The band edge of a layered potential

(a) A particle on the line has H = −d²/dx² + V (ħ²/2m = 1). V is periodic, and each period has layers of widths w = (1/4, 1/2, 1/2) and heights h = (0, 4, 1). Enclose the bottom E₀ of the spectrum.
(b) As in (a), with h = (0, 6, 1).

Bounds are rounded outwards (lower ones down, upper ones up), the free gap is rounded down, and the rank-one test's sum is rounded up. Percentages come from the rounded numbers as printed.

(a) The bottom belongs to a periodic function, and H ≥ V + W′ − W² for any W. The mean of V is μ = (2 + 1/2)/(5/4) = 2, an upper bound. With W′ = μ − V, W passes the interfaces at 0, 1/2, −1/2, 0 plus a constant, so centring it gives E₀ ≥ 2 − (1/2)² = 7/4 = 1.75.

On one period −d²/dx² ≥ Δ(1 − |1⟩⟨1|), with Δ ≤ 4π²/(Σw)², the free gap, and |1⟩ the normalized constant. By Cauchy–Schwarz, H ≥ E if E < Δ and Σw/(h + Δ − E) ≤ Σw/Δ. Here 64π²/25 > 25 = Δ, and E = 377/200 passes the rank-one test: 50/4623 + 100/5423 + 100/4823 ≤ 0.04999 ≤ 1/20. So E₀ ≥ 377/200 = 1.885.

For an upper bound let g be periodic with mean zero and g″ = V − μ, so that ∫Vg = −∫g′². At depth t in each layer, the first-order correction is
  g = 11/160 − t/20 − t²: ∫g′² = 133/4800, ∫g² = 57/102400
  g = −1/160 − 11t/20 + t²: ∫g′² = 103/2400, ∫g² = 311/153600
  g = −1/32 + 9t/20 − t²/2: ∫g′² = 73/2400, ∫g² = 191/153600
In all ∫g′² = 97/960, ∫g² = 47/12288 and ∫(V − μ)g² = 13/7680. So 1 + g gives E₀ ≤ 2 + (−97/960 + 13/7680)/(5/4 + 47/12288) = 21138/11005 < 1.920764.

So 1.885000 ≤ E₀ ≤ 1.920764, a gap of 45% of the depth below V's mean (0.0793). Numerically (uncertified) E₀ ≈ 1.9207109. On the same scale the lower bounds 1.750000 and 1.885000 miss it by 215% and 45%, and the upper bounds 2.000000 and 1.920764 by 100% and 0.067%.

(b) The mean of V is μ = (3 + 1/2)/(5/4) = 14/5, an upper bound. With W′ = μ − V, W passes the interfaces at 0, 7/10, −9/10, 0 plus a constant, so centring it gives E₀ ≥ 14/5 − (4/5)² = 54/25 = 2.16.

Here 64π²/25 > 25 = Δ, and E = 63/25 passes the rank-one test: 25/2248 + 25/1424 + 25/1174 ≤ 0.049972 ≤ 1/20. So E₀ ≥ 63/25 = 2.52.

At depth t in each layer, the first-order correction is
  g = 17/160 − 3t/20 − 7t²/5: ∫g′² = 349/4800, ∫g² = 1823/1536000
  g = −3/160 − 17t/20 + 8t²/5: ∫g′² = 259/2400, ∫g² = 4043/768000
  g = −7/160 + 3t/4 − 9t²/10: ∫g′² = 63/800, ∫g² = 881/256000
In all ∫g′² = 83/320, ∫g² = 1013/102400 and ∫(V − μ)g² = 469/64000. So 1 + g gives E₀ ≤ 14/5 + (−83/320 + 469/64000)/(5/4 + 1013/102400) < 2.59995.

So 2.52000 ≤ E₀ ≤ 2.59995, a gap of 40% of the depth below V's mean (0.200). Numerically (uncertified) E₀ ≈ 2.599604. On the same scale the lower bounds 2.16000 and 2.52000 miss it by 220% and 40%, and the upper bounds 2.80000 and 2.59995 by 100% and 0.17%.